Cutting a 15-site piece of the square lattice into fragments: lower bounds in the Hubbard model

The sites, with one orbital each, lie on a square grid:

 1   2   3   4   5
 6   7       8   9
    10  11  12
    13  14  15

The 19 nearest-neighbour bonds are 1–2–3–4–5, 6–7, 8–9, 10–11–12, 13–14–15, 1–6, 2–7, 4–8, 5–9, 7–10, 8–12, 10–13, 11–14 and 12–15. The Hamiltonian is H = −t Σ hᵢⱼ + U Σ nᵢ↑nᵢ↓, where hᵢⱼ = Σσ (c†ᵢσ cⱼσ + h.c.) hops along a bond. Here t = 1 and U = 8, so energies are in units of t.

We bound E₀, the lowest energy of this finite lattice model with 15 electrons, using interacting pieces of at most six sites.

Bounds are rounded outwards (lower ones down, upper ones up). Gaps and percentages come from the printed numbers.

From above, the best determinant found gives −4.573 and a matrix-product state of bond dimension 200 gives E₀ ≤ −5.650, with a hopping energy of −10.4. For a lower bound, put xᵢ = nᵢ − 1 and qᵢ = xᵢ²/2. Since Σxᵢ = 0, the on-site terms equal 8Σqᵢ. If H is cut into pieces, E₀ is at least the sum of their lowest eigenvalues, each taken over all electron numbers N and spins S (Anderson's bound).

Start with the stars (a site and its neighbours). Each term is shared equally among those of the 15 pieces that contain it. Like pieces share a row.

piece | how many | N, S | energy ≥
−(1/2)(h₁₂ + h₂₃ + h₂₇) + (8/3)(q₁ + q₃) + 2(q₂ + q₇) | 3 | 4, 1 | −0.7546
−(1/2)(h₁₂ + h₁₆) + (8/3)(q₁ + q₆) + 2q₂ | 4 | 3, 1/2 | −0.5282
−(1/2)(h₂₃ + h₃₄) + 2(q₂ + q₄) + (8/3)q₃ | 3 | 3, 1/2 | −0.5567
−(1/2)(h₂₇ + h₆₇ + h₇,₁₀) + 2(q₂ + q₇ + q₁₀) + (8/3)q₆ | 4 | 4, 1 | −0.7844
−(1/2)(h₁₀,₁₁ + h₁₁,₁₂ + h₁₁,₁₄) + 2(q₁₀ + q₁₁ + q₁₂ + q₁₄) | 1 | 4, 1 | −0.8137

So E₀ ≥ −3×0.7546 − 4×0.5282 − 3×0.5567 − 4×0.7844 − 0.8137 = −9.9980. The pieces' ground states disagree: ⟨h₆₇⟩ is 0.78 in {2, 6, 7, 10} but 1.03 in {1, 6, 7} (the symmetry-averaged trial state has 0.54), and ⟨q₁₁⟩ is 0.051 in {7, 10, 11, 13} but 0.121 in {10, 11, 12, 14} (the trial state has 0.042). Moving a little of a term to the piece where it contributes the higher energy raises the sum.

The next table tunes the shares, then adds a free-electron piece that spans the whole graph (its minimum is −Σ|one-electron levels|), and then lets overlapping pieces trade terms Sᵢ·Sⱼ, xᵢxⱼ and longer hops that cancel in the sum. A piece that lies inside a larger one is dropped. A linking piece is a bond that those rings miss, with its neighbours if that makes at most six.

pieces | how many | sites in each | equal | tuned | free piece | trades | gap/hopping energy | seconds
bonds | 19 | 2 | −18.517 | −18.415 | −14.774 | −14.774 | 88% | 1.1
stars | 15 | 3–4 | −9.998 | −7.677 | −7.677 | −7.515 | 18% | 2.4
connected triples | 31 | 3 | −11.546 | −9.762 | −9.762 | −9.740 | 39% | 2.7
squares with linking pieces | 8 | 4–6 | −8.964 | −7.009 | −7.009 | −6.759 | 11% | 6.5
connected sets of four | 46 | 4 | −10.742 | −7.215 | −7.215 | −6.785 | 11% | 15
fused squares (joined in pairs where they share a bond) with linking pieces | 7 | 4–6 | −8.328 | −6.519 | −6.519 | −6.314 | 6.4% | 7.4
bonds with all their neighbours | 9 | 5–6 | −8.437 | −6.169 | −6.169 | −6.094 | 4.3% | 20

For the bonds with all their neighbours, the three steps remove 81%, 0% and 3% of the equal shares' gap.

Here is a whole certificate on the bonds with all their neighbours, with the shares from the column “tuned” rounded. Two pieces are left with no terms. Copies are images under the symmetry (1↔5, 2↔4, 6↔9, 7↔8, 10↔12, 13↔15). A piece's slack is its mean in the symmetry-averaged trial state less its bound.

piece | copies | N, S | energy ≥ | slack
−0.05(h₁₂ + h₂₇) − 0.3h₂₃ − 0.2h₃₄ + 0.1q₁ + q₂ + 3.45q₃ + 0.15q₄ | 2 | 5, 1/2 | −0.214 | 0.045
−0.95(h₁₂ + h₂₇) − (h₁₆ + h₆₇) − 0.5h₂₃ − 0.45h₇,₁₀ + 7.9q₁ + 6.85q₂ + 0.55q₃ + 8q₆ + 7.7q₇ − 0.2q₁₀ | 2 | 5, 1/2 or 7, 1/2 | −1.574 | 0.092
−0.55h₇,₁₀ − 0.75(h₁₀,₁₁ + h₁₀,₁₃) − 0.15h₁₁,₁₂ − 0.25h₁₁,₁₄ − 0.3h₁₃,₁₄ + 0.3q₇ + 8.25q₁₀ + 3.3q₁₁ − 0.05q₁₂ + 4.3q₁₃ + 0.4q₁₄ | 2 | 6, 0 | −0.894 | 0.114
−0.1(h₁₀,₁₁ + h₁₁,₁₂) − 0.25(h₁₀,₁₃ + h₁₂,₁₅) − 0.5h₁₁,₁₄ − 0.7(h₁₃,₁₄ + h₁₄,₁₅) + 1.4q₁₁ + 3.7(q₁₃ + q₁₅) + 7.2q₁₄ | 1 | 6, 0 | −0.843 | 0.053

So E₀ ≥ −2×0.214 − 2×1.574 − 2×0.894 − 0.843 = −6.207. The slacks of all copies add up to 0.555, which is this certificate's gap up to rounding, and 41% of that lies in the piece on {7, 10, 11, 12, 13, 14} and its image. The best entry in the table of all the cuts gives −6.094 ≤ E₀ ≤ −5.650.